A lower bound from overlapping impurity models for a 12-site piece of the triangular lattice in the attractive Hubbard model

The sites, with one orbital each, lie on a triangular grid:

 1   2
   3   4   5   6
 7           8   9
  10  11  12

The 16 nearest-neighbour bonds are 1–2–3–4–5–6, 8–9, 10–11–12, 1–3, 2–4, 3–7, 5–8, 6–8, 6–9, 7–10 and 8–12. The Hamiltonian is H = −t Σ hᵢⱼ + U Σ nᵢ↑nᵢ↓, where hᵢⱼ = Σσ (c†ᵢσ cⱼσ + h.c.) hops along a bond. Here t = −1 and U = −3, so energies are in units of |t|.

We bound E₀, the lowest energy of this finite lattice model with 12 electrons, by writing H as small impurity models plus free electrons.

Bounds are rounded outwards (lower ones down, upper ones up, after a tiny safety margin that can shift even round values). Gaps and their percentages come from the printed numbers.

The one-electron levels are −2.176, −1.712, −1.706, −1.218, −1, −0.423, −0.185, 0.541, 0.740, 1.634, 2.571 and 2.934, so 12 free electrons close a shell below a gap of 0.238. The best determinant found gives −26.502 and a Lanczos vector of spin 0 over 853,776 determinants gives E₀ ≤ −27.732. The difference, 1.230, serves as the correlation energy.

Let P be the spin-summed density matrix of free electrons at a temperature τ. For τ = 1, the best of seven tried for single sites, the chemical potential is −0.11 and the occupations, each rounded from its full value, are 1.77, 1.66 (×2), 1.50, 1.42, 1.15, 1.04, 0.68, 0.60, 0.30, 0.13 and 0.09. In P, site i is tied to just one other orbital, its bath fᵢ ∝ Σ Pᵢⱼcⱼ over j ≠ i. Since −3n↑n↓ = −1.5(n − 1)² − 1.5(n − 1), we take from H, for each site, the two-orbital piece −1.5(nᵢ − 1)² − vΣσ(c†ᵢσfᵢσ + h.c.) + a(nᵢ − 1) + b(Σσ f†ᵢσfᵢσ − 1), with fᵢ normalized. What remains has no interaction, and the lowest energies of all the parts add up to a lower bound, although the fᵢ overlap. A piece's lowest energy is taken over all electron numbers. Below, fᵢ is row i of 100P, rounded and without its smallest entries, for the first of the equivalent sites; v, a and b are tuned; and the slack is the piece's mean in the symmetry-averaged trial state less its bound.

sites | fᵢ ∝ | v | a | b | energy ≥ | slack
1, 9 | −37c₂ − 34c₃ + 5c₄ + 4c₅ + 2c₇ + 2c₁₀ | 0.51 | 0.27 | 0.24 | −2.0175 | 0.161
2, 6 | −37c₁ − 35c₄ − 34c₃ + 5c₇ + 2c₅ + 2c₆ + 2c₈ + 2c₁₀ | 0.66 | 0.18 | 0.33 | −2.2896 | 0.100
3, 8 | −37c₇ − 34c₁ − 34c₂ − 32c₄ + 2c₅ + 2c₆ + 2c₁₁ | 0.77 | 0.28 | 0.46 | −2.4866 | 0.101
4, 5 | −38c₅ − 35c₂ − 32c₃ + 5c₁ + 4c₉ + 2c₆ + 2c₇ + 2c₈ + 2c₁₀ + 2c₁₂ | 0.57 | 0.26 | 0.26 | −2.1146 | 0.156
7, 12 | −41c₁₀ − 37c₃ + 5c₂ + 3c₁₂ + 2c₁ + 2c₄ + 2c₅ | 0.54 | 0.32 | 0.24 | −2.0737 | 0.074
10, 11 | −41c₇ − 40c₁₁ + 2c₁ + 2c₂ + 2c₄ + 2c₈ | 0.56 | 0.33 | 0.28 | −2.1101 | 0.077

The 12 pieces add up to at least −26.1842. H's one-body matrix less theirs has eigenvalues e = −1.399, −1.029, −1.028, −0.643, −0.571, −0.412, −0.410, −0.407, −0.401, −0.359, −0.314 and 0.075, and the remainder is Σ e(n − 1) over those orbitals. With 12 electrons Σ e(n − 1) is at least −3.266, so E₀ ≥ −3.266 − 26.1842 = −29.4502. The 12 pieces' slacks add up to 1.338, which is 78% of the 1.7182 between this and the upper bound. The pieces take so much hopping that the gap at the Fermi level shrinks from 0.238 to almost nothing in the remainder.

With P unrounded, τ sets how far the baths reach. A piece can also be a bond with its baths (orthogonalized to it and each other), any one-body terms and tuned shares of U. Each bound is found and verified in about 0.2 s for sites and 0.8 s for bonds, and gaps are shares of the correlation energy.

τ | neighbours' share of Σ Pᵢⱼ², i ≠ j | E₀ ≥ from 12 sites | gap | E₀ ≥ from 16 bonds | gap
0.1 | 86% | −30.275 | 207% | −28.871 | 93%
0.2 | 88% | −29.930 | 179% | −28.806 | 87%
0.3 | 91% | −29.743 | 163% | −28.727 | 81%
0.5 | 95% | −29.533 | 146% | −28.550 | 67%
0.7 | 97% | −29.462 | 141% | −28.443 | 58%
1 | 99% | −29.427 | 138% | −28.398 | 54%
2 | 99.9% | −29.523 | 146% | −28.480 | 61%

At τ = 1, the 22 connected triples with their baths (up to six orbitals, 35 s) give E₀ ≥ −28.040, a gap of 25%. Without baths, the bounds and gaps are −34.470 (548%) for sites, −32.538 (391%) for bonds, −30.392 (216%) for triples and −29.069 (109%) for connected sets of four. At best, −28.040 ≤ E₀ ≤ −27.732. At other U, the best of those temperatures give:

U | best determinant | E₀ ≤ | τ | E₀ ≥ from sites | gap | τ | E₀ ≥ from bonds | gap
−0.5 | −18.0376 | −18.0847 | 0.1 | −18.3366 | 535% | 0.1 | −18.1808 | 204%
−1 | −19.622 | −19.807 | 0.1 | −20.429 | 336% | 0.1 | −20.066 | 140%
−2 | −22.874 | −23.569 | 0.5 | −24.844 | 183% | 0.7 | −24.104 | 77%
−4 | −30.650 | −32.257 | 1 | −34.240 | 123% | 1 | −32.996 | 46%
−8 | −51.428 | −52.834 | 2 | −54.887 | 146% | 2 | −53.485 | 46%